Certifying the spin gap of a C₁₂H₁₀ non-Kekulé diradical with one square and one hexagon in the Hubbard model

The molecule is C₁₂H₁₀, with the SMILES [CH2]c1cccc([CH2])c1C1=CC=C1. Its 12 carbons, numbered in that order, have one π orbital each, and the 13 bonds are 1–2–…–7, 8–9–10–11–12, 2–8, 6–8 and 9–12. The Hamiltonian is H = −t Σ hᵢⱼ + U Σ nᵢ↑nᵢ↓, where hᵢⱼ = Σσ (c†ᵢσ cⱼσ + h.c.) hops along a bond. Here t = 1 and U = 6, so energies are in units of t.

For 12 π electrons in this finite lattice model, E(S) is the lowest energy with total spin S. Which spin lies lowest, and by how much?

Bounds are rounded outwards (lower ones down, upper ones up). Gaps and ratios come from the rounded numbers.

The Hückel levels are ±2.395, ±1.943, ±1.414, ±1.163, ±0.370 and 0 (twice), so 12 free electrons leave an open shell, with two in the two orbitals at 0. That level is spanned by |1⟩ − |3⟩ + |5⟩ − |7⟩ and |10⟩ − |12⟩, which share no atom. Atoms 1, 3, 5, 7, 8, 10 and 12 form one sublattice, against five in the other, so Lieb's theorem gives S = 1, but not the size of the gap. The table has the first four of the seven possible spins.

S | multiplets | free electrons | E(S) ≤ (Lanczos vector)
0 | 226,512 | −14.57 | −4.953
1 | 382,239 | −14.57 | −5.125
2 | 196,625 | −13.83 | −4.698
3 | 44,044 | −11.50 | −3.984

The trial states suggest Δ = E(0) − E(1) ≈ 0.172, but a positive lower bound on Δ needs a lower bound on E(0) above −5.125. We minimize ⟨H⟩ over moments for which ⟨A†B⟩ is a positive semidefinite matrix, and verify the dual solution in interval arithmetic. The sector enters as ⟨A†Z⟩ = 0 for Z = Σnᵢ − 12 and the total Sᶻ − S and S⁺, which annihilate a multiplet's top state. Moments are averaged over particle–hole conjugation and the four permutations of the atoms that preserve H. Rung 0 draws A and B from 1, cᵢσ, nᵢ, nᵢ↑nᵢ↓, cᵢ↑cᵢ↓ and the spins Sᵢ, and each later rung adds a family, all together with adjoints, spin-rotated images and i ↔ j.

rung | added | moments | seconds | E(0) ≥ | E(1) ≥ | Δ ≥ | Δ ≤
0 | – | 166 and 292 | 0.2 | −14.570 | −14.570 | −9.445 | 9.617
1 | nᵢ↓cᵢ↑ on the 12 atoms | 214 and 393 | 0.2 | −6.570 | −6.283 | −1.445 | 1.330
2 | Sᶻᵢcⱼ↑ + S⁻ᵢcⱼ↓ on the 13 bonds | 381 and 758 | 1.0 | −5.671 | −5.590 | −0.546 | 0.637
3 | Sᶻᵢcₖ↑ + S⁻ᵢcₖ↓ on the 16 pairs i, k two bonds apart | 751 and 1547 | 4.9 | −5.390 | −5.379 | −0.265 | 0.426
4 | c†ᵢσ cⱼσ′ and cᵢσ cⱼσ′ on the 13 bonds | 946 and 1972 | 9.9 | −5.387 | −5.374 | −0.262 | 0.421
5 | S⁺ᵢcⱼ↓ on the 13 bonds | 967 and 2732 | 24 | −5.387 | −5.361 | −0.262 | 0.408
6 | nᵢcⱼ↑ on the 13 bonds | 1312 and 3643 | 52 | −5.375 | −5.351 | −0.250 | 0.398
7 | three-site density matrices, ρ ⪰ 0 on the 18 connected triples | 1515 and 4081 | 68 | −5.346 | −5.325 | −0.221 | 0.372

No rung proves Δ > 0: the last leaves 0.393 between the bounds on E(0), which is 2.3 times the expected gap. The differences of each rung's two lower bounds, −0.287, −0.081, −0.011, −0.013, −0.026, −0.024 and −0.021 from rung 1 on, are only estimates, and rungs 1, 2, 3, 4, 5, 6 and 7 have the sign opposite to the trial states'.

Fixing Sᶻ = 0 alone could never prove this order, since the triplet has such a component too. At rung 4 the bound with no condition on the spin is −5.432, against −5.387 for S = 0.

Some uncertified moments at rung 7, beside the symmetry-averaged trial states', are:

moment | S = 0, optimum | S = 0, trial | S = 1, optimum | S = 1, trial
⟨Sᶻ₁⟩ | 0.000 | 0.000 | 0.298 | 0.325
⟨Sᶻ₂⟩ | 0.000 | 0.000 | −0.104 | −0.166
⟨Sᶻ₃⟩ | 0.000 | 0.000 | 0.159 | 0.239
⟨Sᶻ₄⟩ | 0.000 | 0.000 | −0.078 | −0.151
⟨Sᶻ₈⟩ | 0.000 | 0.000 | 0.140 | 0.239
⟨Sᶻ₉⟩ | 0.000 | 0.000 | −0.086 | −0.151
⟨Sᶻ₁₀⟩ | 0.000 | 0.000 | 0.199 | 0.199
⟨Sᶻ₁₁⟩ | 0.000 | 0.000 | −0.081 | −0.130
⟨h₁₂⟩ | 0.789 | 0.915 | 0.775 | 0.820
⟨h₂₃⟩ | 0.740 | 0.630 | 0.738 | 0.669
⟨h₂₈⟩ | 0.672 | 0.498 | 0.677 | 0.636
⟨h₃₄⟩ | 0.848 | 0.802 | 0.840 | 0.811
⟨h₈₉⟩ | 0.790 | 0.919 | 0.759 | 0.670
⟨h₉,₁₀⟩ | 0.619 | 0.486 | 0.625 | 0.623
⟨h₁₀,₁₁⟩ | 0.730 | 0.752 | 0.722 | 0.715
electrons per orbital at −1.163 | 1.599 | 1.531 | 1.589 | 1.538
electrons per orbital at −0.370 | 1.289 | 1.346 | 1.248 | 1.209
electrons per orbital at 0.000 | 1.000 | 1.000 | 1.000 | 1.000
electrons per orbital at 0.370 | 0.711 | 0.654 | 0.752 | 0.791

For other values of U the first rungs give these lower bounds on Δ.

U | E(1) ≤ | E(0) ≤ | difference | rung 1 | rung 2 | rung 3 | rung 4
1 | −11.987 | −11.981 | 0.006 | −0.391 | −0.160 | −0.094 | −0.090
2 | −9.870 | −9.835 | 0.035 | −0.812 | −0.330 | −0.195 | −0.190
4 | −6.896 | −6.766 | 0.130 | −1.329 | −0.533 | −0.290 | −0.287
8 | −4.030 | −3.861 | 0.169 | −1.382 | −0.489 | −0.210 | −0.207
16 | −2.128 | −2.035 | 0.093 | −0.941 | −0.282 | −0.080 | −0.077